Bounds on ground-state correlations in the ionic Hubbard model on the two-leg ladder at n = 5/4

Spin-½ electrons move on an infinite one-dimensional lattice with sites A, B, C and D in each cell. Each cell's bonds, with the far end's cell offset in brackets, are of two types:
  α (legs): A–C, B–D, C–A(1), D–B(1)
  β (rungs): A–B, C–D
Each site has three bonds.

  H = −Σ_bonds t T_ij + Σ_sites [U d_i + ε n_i],

with T_ij = Σ_σ (c†_iσ c_jσ + h.c.), n_i = n_i↑ + n_i↓ and d_i = n_i↑ n_i↓. Here t = 1 and U = 12; ε = 1 on A and D; ε = −1 on B and C. There are n = 5/4 electrons per site, or 5 per cell, and e is the ground-state energy per site. What can be proved about ⟨n(B0)⟩ and ⟨d(A0)⟩ and about other local means, in any ground state averaged over the translations and point symmetries of H? Sites are named by position, so B1 is site B of cell 1.

Bounds and proved ranges are rounded outwards (lower ends down, upper ends up). Percentages and ratios come from the printed numbers.

Averaging also over spin rotations changes none of the means bounded here. The state's expectation values (moments) have the given density, and obey four more kinds of constraint. Minimizing and maximizing a mean over all symmetric moments that do so is a semidefinite program, whose dual certifies the range.

Positivity: ⟨O†O⟩ ≥ 0 for every O on one bond, and for all linear combinations of the following. Operators are taken from windows: those of radius 0 to 2, counted in bonds, around the sites A0 C0 hold 2, 6 and 10 sites. The largest supplies c_i; b_i. That of radius 1 supplies S_i; {n_i, n_i²}; c_i c_i; c†_i c_j; c_i c_j; ñ_i c_j; S_i c_j; c†_i c_j c_j; S_i S_j. Here a pair i, j is a bond; ñ_i = n_i − 1; b_iσ = (2n_i,−σ − 1)c_iσ; S is the spin. Adjoints and all spin components are included. These involve 661 moments and give e ≥ 2.077.

Energy: a ground state lies below every trial state. Uncorrelated sites, filled at random so as to minimize just the on-site terms, have energy 2.75. A Hartree–Fock state (local spins up to 0.43, a net spin of 0.30 per site) gives e ≤ 2.371. Matrix-product states of bond dimension 16, 40 and 100 give e ≤ 2.228, 2.213 and 2.207. So the moments' energy is held below 2.207.

Stationarity: ⟨[H, O]⟩ = 0 for every number-conserving O. A search among O of low degree gave 30 independent equations with no new moments, raising the bound to 2.080. Of six simple examples, the three most violated without stationarity follow. We write P_ij = c†_i↑ c†_i↓ c_j↓ c_j↑ + h.c., X_ij = Σ_σ (c†_iσ c_jσ + h.c.) n_i,−σ, Y_ij = Σ_σ (c†_iσ c_jσ + h.c.)(n_i,−σ − n_j,−σ)², S_ij = ½ c†_i σ c_j + h.c. (σ being the Pauli matrices) and R_kij = c†_k↑ c†_k↓ (c_i↓ c_j↑ + c_j↓ c_i↑) + h.c.
O = Σ_σ c†_iσ c_jσ − h.c., with i = C1, j = A1, gives after merging equivalent terms
  −2⟨n(A1)⟩ + 2⟨n(B1)⟩ − 2⟨T(A1,C1)⟩ − 12⟨X(A1,C1)⟩ + 12⟨X(C1,A1)⟩ − ⟨T(A1,D1)⟩ + ⟨T(B1,C1)⟩ − ⟨T(A1,A2)⟩ + ⟨T(C0,C1)⟩ = 0.
From the best trial state's unrounded means these terms are about −2.24, 2.76, −1.18, −5.02, 5.94, 0.05, −0.26, 0.08 and −0.12, with sum 0.01. Without stationarity, the moments found at the lowest and highest ⟨n(B0)⟩ make it −2.07 and 2.48.
O = Σ_σ c†_iσ c_jσ − h.c., with i = B0, j = A0, gives after merging equivalent terms
  −2⟨n(A0)⟩ + 2⟨n(B0)⟩ − 2⟨T(A0,B0)⟩ − 12⟨X(A0,B0)⟩ + 12⟨X(B0,A0)⟩ − 2⟨T(A0,D0)⟩ + 2⟨T(B0,C0)⟩ = 0.
From the best trial state's unrounded means these terms are about −2.238, 2.762, −1.019, −4.284, 5.214, 0.095 and −0.530, which cancel to three decimals. Without stationarity, the moments found at the lowest and highest ⟨n(B0)⟩ make it −1.90 and 2.24.
O = Σ_σ n_i,−σ c†_iσ c_jσ − h.c., with i = C1, j = A1, gives after merging equivalent terms
  4⟨d(B1)⟩ − ⟨n(A1) n(C1)⟩ + 4⟨S(A1)·S(C1)⟩ + 2⟨P(A1,C1)⟩ − 6⟨X(A1,C1)⟩ + 4⟨X(C1,A1)⟩ + 6⟨Y(A1,C1)⟩ + ⟨X(B1,C1)⟩ + ⟨X(C0,C1)⟩ − 0.5⟨n(C1) T(A1,D1)⟩ + 2⟨S(C1)·S(A1,D1)⟩ + ⟨R(C1,A1,D1)⟩ − 0.5⟨n(C1) T(A1,A2)⟩ + 2⟨S(C1)·S(A1,A2)⟩ + ⟨R(C1,A1,A2)⟩ = 0.
Without stationarity, the moments found at the lowest and highest ⟨n(B0)⟩ make it −1.71 and 2.12.

Stability: the state is a ground state of H − μN for some chemical potential μ, so ⟨O†[H − μN, O]⟩ ≥ 0. This is imposed for linear combinations of one-site operators from the window of radius 1. Since μ is unknown, they have to conserve N. For Hermitian O it is the sum rule ⟨[O, [H, O]]⟩ ≥ 0:
  O = d(B0) gives ⟨X(B0,A0)⟩ + 2⟨X(B0,D0)⟩ ≥ 0;
  O = n(B0) gives ⟨T(A0,B0)⟩ + 2⟨T(B0,D0)⟩ ≥ 0.

The table has the proved ranges as constraints are added, and then as some are weakened again.
constraints | ⟨n(B0)⟩ | ⟨d(A0)⟩ | seconds
single bonds and energy | 1.002 to 1.653 | 0.002 to 0.523 | <0.1
positivity and energy | 1.191 to 1.509 | 0.037 to 0.319 | 1
+ stationarity | 1.272 to 1.457 | 0.074 to 0.251 | 1
+ stability | 1.272 to 1.457 | 0.074 to 0.251 | 1
all four, with the mean-field ceiling 2.371 | 1.188 to 1.497 | 0.035 to 0.335 | 1
no energy ceiling | 0.621 to 1.892 | 0.000 to 0.893 | 1
no energy ceiling and no stability | 0.513 to 1.977 | 0.000 to 0.988 | 1
For ⟨n(B0)⟩, stationarity narrows the range by 42%. With no ceiling it is 6.9 times as wide, and there stability cuts 13% of the range. For ⟨d(A0)⟩, stationarity narrows the range by 37%. With no ceiling it is 5.0 times as wide, and there stability cuts 10% of the range.

With all constraints, the proved ranges are these, beside uncertified values.
mean | bonds apart | proved range | best trial state | mean field
⟨n(B0)⟩ | 0 | 1.272 to 1.457 | 1.381 | 1.372
⟨n(A0)⟩ | 0 | 1.043 to 1.228 | 1.119 | 1.128
⟨d(A0)⟩ | 0 | 0.074 to 0.251 | 0.141 | 0.136
⟨d(B0)⟩ | 0 | 0.282 to 0.468 | 0.389 | 0.376
⟨T(A0,C0)⟩ | 1 | 0.399 to 0.806 | 0.589 | 0.351
⟨T(A0,B0)⟩ | 1 | 0.135 to 0.855 | 0.509 | 0.459
⟨T(A0,A1)⟩ | 2 | −0.521 to 0.480 | −0.077 | 0.028
⟨T(C0,C1)⟩ | 2 | −0.756 to 0.654 | −0.121 | −0.028
⟨S(A0)·S(C0)⟩ | 1 | −0.292 to 0.096 | −0.160 | 0.045
⟨S(A0)·S(B0)⟩ | 1 | −0.413 to 0.134 | −0.111 | 0.094
⟨S(B0)·S(C0)⟩ | 2 | −0.410 to 0.250 | −0.010 | −0.009
⟨n(A0) n(B0)⟩ | 1 | 1.443 to 1.631 | 1.516 | 1.498
⟨n(A0) n(C0)⟩ | 1 | 1.446 to 1.589 | 1.509 | 1.522
⟨n(A0) n(D0)⟩ | 2 | 1.057 to 1.611 | 1.248 | 1.264
⟨n(B0) n(C0)⟩ | 2 | 1.513 to 2.274 | 1.884 | 1.832
⟨P(A0,B0)⟩ | 1 | −0.023 to 0.045 | 0.010 | 0.003

The sign of the spin correlation is left open for ⟨S(A0)·S(C0)⟩, ⟨S(A0)·S(B0)⟩ and ⟨S(B0)·S(C0)⟩. The ranges prove, for instance, ⟨n(B0)⟩ > ⟨n(A0)⟩ and ⟨d(B0)⟩ > ⟨d(A0)⟩. They exclude the mean-field value of ⟨T(A0,C0)⟩. The energy itself is known to 23% of the 0.543 gained over the uncorrelated sites: 2.080 ≤ e ≤ 2.207.